Certifying the spin gap of catechol in the Hubbard model

The molecule is C₆H₆O₂, with the SMILES Oc1ccccc1O. Its eight heavy atoms, numbered in that order, have one π orbital each, and the eight bonds are 1–2–…–8 and 2–7. The Hamiltonian is H = −t Σ hᵢⱼ + Σ εᵢnᵢ + U Σ nᵢ↑nᵢ↓, where hᵢⱼ = Σσ (c†ᵢσ cⱼσ + h.c.) hops along a bond. Here t = 1 and U = 3, so energies are in units of t. The site energy εᵢ is −3.5 on oxygens 1 and 8, and 0 elsewhere.

For 10 π electrons in this finite lattice model, E(S) is the lowest energy with total spin S. Which spin lies lowest, and by how much?

Bounds are rounded outwards (lower ones down, upper ones up). Gaps and percentages come from the rounded numbers.

The Hückel levels are −3.8844, −3.7252, −1.8544, −0.9431, −0.8011, 1.0398, 1.1022 and 2.0661, so 10 free electrons close a shell below a gap of 1.8409. Atom by atom, the frontier orbitals are (0.19, −0.51, −0.09, 0.44, 0.44, −0.09, −0.51, 0.19) at −0.8011 and (0.07, −0.31, 0.57, −0.28, −0.28, 0.57, −0.31, 0.07) at 1.0398.

S | multiplets | free electrons | E(S) ≤ (numerical eigenvector)
0 | 1,176 | −22.42 | −12.965
1 | 1,512 | −20.58 | −11.964
2 | 420 | −18.53 | −10.641
3 | 28 | −14.61 | −8.609

The trial states suggest Δ = E(1) − E(0) ≈ 1.001, but a positive lower bound on Δ needs a lower bound on E(1) above −12.965. We minimize ⟨H⟩ over moments for which ⟨A†B⟩ is a positive semidefinite matrix, and verify the dual solution in interval arithmetic. The sector enters as ⟨A†Z⟩ = 0 for Z = Σnᵢ − 10 and the total Sᶻ − S and S⁺, which annihilate a multiplet's top state. Moments are averaged over the symmetry (1↔8, 2↔7, 3↔6, 4↔5). Rung 0 draws A and B from 1, cᵢσ, nᵢ, nᵢ↑nᵢ↓, cᵢ↑cᵢ↓ and the spins Sᵢ, and each later rung adds a family, all together with adjoints, spin-rotated images and i ↔ j.

rung | added | moments | seconds | E(0) ≥ | E(1) ≥ | Δ ≥ | Δ ≤
0 | – | 116 and 208 | 0.2 | −16.415 | −14.504 | −1.539 | 4.451
1 | nᵢ↓cᵢ↑ on the 8 atoms | 160 and 296 | 0.3 | −13.338 | −12.530 | 0.435 | 1.374
2 | Sᶻᵢcⱼ↑ + S⁻ᵢcⱼ↓ on the 8 bonds | 310 and 611 | 0.9 | −13.117 | −12.146 | 0.819 | 1.153
3 | Sᶻᵢcₖ↑ + S⁻ᵢcₖ↓ on the 10 pairs i, k two bonds apart | 614 and 1306 | 4.7 | −13.067 | −12.108 | 0.857 | 1.103
4 | nᵢcⱼ↑ on the 8 bonds | 923 and 1951 | 17 | −13.053 | −12.086 | 0.879 | 1.089
5 | c†ⱼ↓cᵢ↑cᵢ↓ on the 8 bonds | 1303 and 2728 | 33 | −13.019 | −12.071 | 0.894 | 1.055
6 | c†ᵢσ cⱼσ′ and cᵢσ cⱼσ′ on the 8 bonds | 1414 and 3032 | 34 | −13.018 | −12.070 | 0.895 | 1.054

Rung 1 is the first to prove Δ > 0, and the last bracket is 16% as wide as the expected gap. For the other spins, rung 1 without the condition on S⁺ gives E(S) ≥ −10.950 for all S ≥ 2. So the ground state is a singlet, and these bounds put every other spin at least 0.895 higher. Here the sectors are small enough for verified Cholesky factorizations of H − E. With the numerical eigenvectors they give −12.9652 ≤ E(0) ≤ −12.9651 and −11.9646 ≤ E(1) ≤ −11.9645, so 1.0005 ≤ Δ ≤ 1.0007. The differences of each rung's two lower bounds, 0.808, 0.971, 0.959, 0.967, 0.948 and 0.948 from rung 1 on, are only estimates. At rung 4, a rotation-invariant mixture with only ⟨S²⟩ ≥ 2 has 923 moments and gives E(1) ≥ −13.006, a loss of 0.920. Keeping Sᶻ = 1 but dropping the condition on S⁺ gives −12.086, with no loss at these digits.

Some uncertified moments at rung 6, beside the symmetry-averaged trial states', are:

moment | S = 0, optimum | S = 0, trial | S = 1, optimum | S = 1, trial
⟨Sᶻ₁⟩ | 0.000 | 0.000 | 0.020 | 0.018
⟨Sᶻ₂⟩ | 0.000 | 0.000 | 0.166 | 0.172
⟨Sᶻ₃⟩ | 0.000 | 0.000 | 0.149 | 0.139
⟨Sᶻ₄⟩ | 0.000 | 0.000 | 0.165 | 0.172
⟨h₁₂⟩ | 0.514 | 0.513 | 0.525 | 0.512
⟨h₂₃⟩ | 1.148 | 1.159 | 0.889 | 0.889
⟨h₂₇⟩ | 1.099 | 1.104 | 0.803 | 0.765
⟨h₃₄⟩ | 1.162 | 1.171 | 0.918 | 0.914
⟨h₄₅⟩ | 1.167 | 1.174 | 0.863 | 0.818
electrons per orbital at −0.9431 | 1.846 | 1.860 | 1.501 | 1.495
electrons per orbital at −0.8011 | 1.852 | 1.868 | 1.408 | 1.402
electrons per orbital at 1.0398 | 0.160 | 0.145 | 0.532 | 0.508
electrons per orbital at 1.1022 | 0.155 | 0.141 | 0.569 | 0.604